Proving the ground-state spin of a dimer of σ-, π- and δ-bonded ions with 12 electrons as the crystal field varies

The cluster has eight orbitals and 12 electrons, with model parameters in eV:
- ions A and B: orbitals σ, π, π′ and δ at ε = 0; U = 5, J = 0.8
Each atom has Σ εᵢnᵢ + U Σ nᵢ↑nᵢ↓, plus Kanamori's (U − 5J/2)nᵢnⱼ − 2J Sᵢ·Sⱼ + J(c†ᵢ↑c†ᵢ↓cⱼ↓cⱼ↑ + h.c.) for each pair of its orbitals. The hopping −t Σσ (c†ᵢσ cⱼσ + h.c.) has t = 0.8 for A(σ)–B(σ); t = 0.4 for A(π)–B(π) and A(π′)–B(π′); t = 0.1 for A(δ)–B(δ).

Let H(λ) be this Hamiltonian with λ eV added to the levels of A(δ) and B(δ). E(S) is the finite model's lowest energy with 12 electrons and total spin S. Which spin is lowest at each point of 1.5 ≤ λ ≤ 4?

Lower bounds are rounded down, intervals where the spin is proved are rounded inwards, and those that contain a crossing outwards. Percentages come from the printed intervals.

Values on a grid prove nothing in between, but each E is a minimum of functions linear in λ, and so is concave. It therefore lies above the chord through any two lower bounds, between their points, and below the straight line ⟨H(λ)⟩ of any one trial state, whose slope is that state's occupation of the raised orbitals. The lower bounds below come from verified Cholesky factorizations (the numbers of multiplets are 336 for S = 0 and 70 for S = 2; 0.4 s in all), and the lines from the lowest state at each point, rounded upwards.

λ | E(0) ≥ | line above E(0) | E(2) ≥ | line above E(2) | other spins ≥
1.5 | 99.8579 | 96.8581 + 2λ | 99.7308 | 96.7309 + 2.0001λ | 99.9404
2 | 100.8578 | 96.8593 + 1.9994λ | 100.7308 | 96.7309 + 2.0001λ | 100.9404
2.2 | 101.2572 | 96.8817 + 1.989λ | 101.1308 | 96.7309 + 2.0001λ | 101.2771
2.3 | 101.3973 | 100.8708 + 0.229λ | 101.3308 | 96.7309 + 2.0001λ | 101.3860
4 | 101.6051 | 101.2845 + 0.0802λ | 104.7308 | 96.7309 + 2.0001λ | 103.1845

Between λ = 2.3 and 4, the chord under E(0) minus the line 96.7309 + 2.0001λ above E(2) goes from 0.06617 to −3.1262, which gives S = 2 from 2.3 up to 2.3352. Between λ = 4 and 2.3, the chord under the other spins minus the line 101.2845 + 0.0802λ above E(0) goes from 1.5792 to −0.08296, which gives S = 0 from 4 down to 2.385. The points were chosen one at a time, each near the middle of a long stretch that was still open. Using every interval's chords and the lines from its two ends, they decide this much:

point added | proved | share of the range left open
1.5 and 4 | S = 2 on (1.5, 1.59); S = 0 on (2.71, 4) | 45%
2 | S = 2 on (1.5, 2.07); S = 0 on (2.49, 4) | 17%
2.2 | S = 2 on (1.5, 2.26); S = 0 on (2.39, 4) | 5.2%
2.3 | S = 2 on (1.5, 2.3352); S = 0 on (2.3377, 4) | 0.10%

The quintet and the singlet cross somewhere in 2.3352 ≤ λ ≤ 2.3377. At λ = 2.3 their lines' slopes are 2.0001 and 0.229, so raising λ favours the singlet.